Bosons with three-body repulsion on the square-kagome lattice at filling 1

Each site of the infinite square-kagome lattice (a square array of squares of A sites, whose facing sides form triangles with a shared tip B) holds any number of bosons, n = b†b. An A site (2/3 of all) has 2 square bonds and 2 tip bonds, and a B site has 4 tip bonds.
H = −Σ_square K_ij − Σ_tip K_ij + Σ u_i, with K_ij = b_i†b_j + h.c. and u = (10/3)n(n − 1)(n − 2).
Bound e, the lowest energy per site at mean density ⟨n⟩ = 1.

Bounds and percentage ranges are rounded outwards (lower ends down, upper ends up). Gaps and other percentages come from the printed numbers.

Anderson's bound writes H as a sum of overlapping cluster Hamiltonians h, each at least its lowest level. A chemical potential handles the density: replacing u by v = u + 2n shifts e by 2. Each h conserves N = Σ n, so small N can be diagonalized (levels at or near the minimum are rounded down, to certified floors). For the tail of large N, h is bounded by a sum of one-site floors, since ±K_ij ≤ n_i + n_j.
A square bond has h = −K₁₂ + ¼(v₁ + v₂). On |1, 1⟩, |2, 0⟩ (symmetrized) it is [1, −2; −2, 1]. For N = 0…4 the lowest levels are 0, −0.5, −1.0001, −0.905, 0.189. For whole n the floor is (5/6)n³ − 2.5n² + (7/6)n ≥ 5n − 11.5 on each end, so h ≥ 5N − 23, which is at least 2 from N = 5 on.
A tip bond, from A to B, has h = −K₁₂ + ¼v₁ + ¼v₂. On |0, 2⟩, |1, 1⟩, |2, 0⟩ it is [1, −√2, 0; −√2, 1, −√2; 0, −√2, 1]. For N = 0…4 the lowest levels are 0, −0.5, −1.0001, −0.905, 0.189. For whole n the floor is (5/6)n³ − 2.5n² + (7/6)n ≥ 5n − 11.5 on A and (5/6)n³ − 2.5n² + (7/6)n ≥ 5n − 11.5 on B, so h ≥ 5N − 23, which is at least 2 from N = 5 on.
So e ≥ −2 + 2/3 × (−1.0001) + 4/3 × (−1.0001) ≥ −4.001.

For the star of bonds around an A site, let h be 0.54u + 1.08n at the centre, plus the mean of 0.23u + 0.51n − K over its 2 square neighbours, plus the mean of 0.225u + 0.51n − K over its 2 tip neighbours. For N = 0…8 the lowest levels are 0, −0.414, −0.828, −1.134, −1.329, −1.4154, −1.385, −1.212, −0.844, and none is below −0.165 from there to N = 11. For whole n the floor is 1.8n³ − 5.4n² + 2.68n ≥ 1.5n − 4.84 on the centre, (23/60)n³ − 1.15n² + (313/600)n ≥ 1.5n − 3.49 on each of 2 tips and 0.375n³ − 1.125n² + 0.505n ≥ 1.5n − 3.49 on each of 2 tips, so h ≥ 1.5N − 18.8, which is at least −0.8 from N = 12 on.
For the star of bonds around a B site, let h be 0.55u + 1.08n at the centre, plus the mean of 0.46u + 1.02n − 2K over its 4 tip neighbours. For N = 0…8 the lowest levels are 0, −0.414, −0.828, −1.133, −1.327, −1.4128, −1.381, −1.206, −0.835, and none is below −0.150 from there to N = 11. For whole n the floor is (11/6)n³ − 5.5n² + (206/75)n ≥ 2.1n − 6.04 on the centre and (23/60)n³ − 1.15n² + (313/600)n ≥ 2.1n − 4.735 on each of 4 tips, so h ≥ 2.1N − 24.98, which is at least 0.22 from N = 12 on.
The stars add up to H with u replaced by u + 2.1n, so e ≥ −2.1 + 2/3 × (−1.4154) + 1/3 × (−1.4128) ≥ −3.515.

Trial states bound e from above. The best Gutzwiller product of one-site states that was found has probabilities P(0), P(1), … ≈ 0.273, 0.465, 0.250, 0.012, <0.001, … with |⟨b⟩| = 0.93 on A, and 0.273, 0.465, 0.250, 0.012, <0.001, … with |⟨b⟩| = 0.93 on B. From its unrounded amplitudes, on-site energy 0.2408 and hopping −3.4907 give e ≤ −3.249. Products of clusters of 2 sites, holding 1/4 of the square bonds and 1/4 of the tip bonds, give −3.266. Those of 3 sites, holding 1/2 of the square bonds and 1/2 of the tip bonds, give −3.291.

In the table, a cluster's bonds first have equal weights within a class, each with its share of its ends. Then each u, n and bond gets its own weight. The chemical potential is optimized for every entry. Sectors up to the listed N (lower for a row's smaller clusters) are certified one by one, on symmetric states, which hold the lowest level by Perron–Frobenius. A star's rim is the bonds among its tips. 'With all neighbours' adds every adjacent site, and all bonds among them. Gaps from the reweighted bounds to −3.291 are relative to T = 3.52, the size of the hopping energy in the cluster product.
clusters | sites | N ≤ | states in the largest sector | e ≥ (equal) | e ≥ (reweighted) | gap | seconds
bonds | 2, 2 | 24 | 25 | −4.001 | −4.001 | 20% | 0.2
triangles | 3 | 8 | 25 | −3.700 | −3.700 | 12% | 0.04
4-rings + tip bonds | 4, 2 | 10 | 47 | −3.868 | −3.841 | 16% | 0.1
stars | 5, 5 | 13 | 756 | −3.517 | −3.515 | 6.4% | 0.8
stars with their rims | 5, 5 | 13 | 1204 | −3.540 | −3.515 | 6.4% | 1
bonds with all neighbours | 7, 7 | 17 | 57882 | −3.481 | −3.461 | 4.8% | 250

For the bonds with all neighbours, leaving the weights of n, of u or of the bonds unoptimized gives −3.470, −3.470 or −3.480. With all weights free, also making equivalent sites agree on every P(n) up to n = 4 is inconclusive, as that search ended with a weaker bound. Thus −3.461 ≤ e ≤ −3.291, and the Gutzwiller bound is too high by 1.1% to 6.1% of T.

With the hopping scaled by s, using reweighted stars with their rims:
s | e ≥ | Gutzwiller e ≤ | its largest |⟨b⟩|
1/4 | −0.835 | −0.754 | 0.88
1/2 | −1.705 | −1.553 | 0.90
3/4 | −2.601 | −2.388 | 0.92
5/4 | −4.442 | −4.131 | 0.94
3/2 | −5.381 | −5.029 | 0.95
2 | −7.281 | −6.859 | 0.96
As e is concave in s, the true hopping energy at s = 1 is at least (−7.281 + 3.291)/1 = −3.99 and at most (−3.291 + 0.835)/0.75 < −3.274.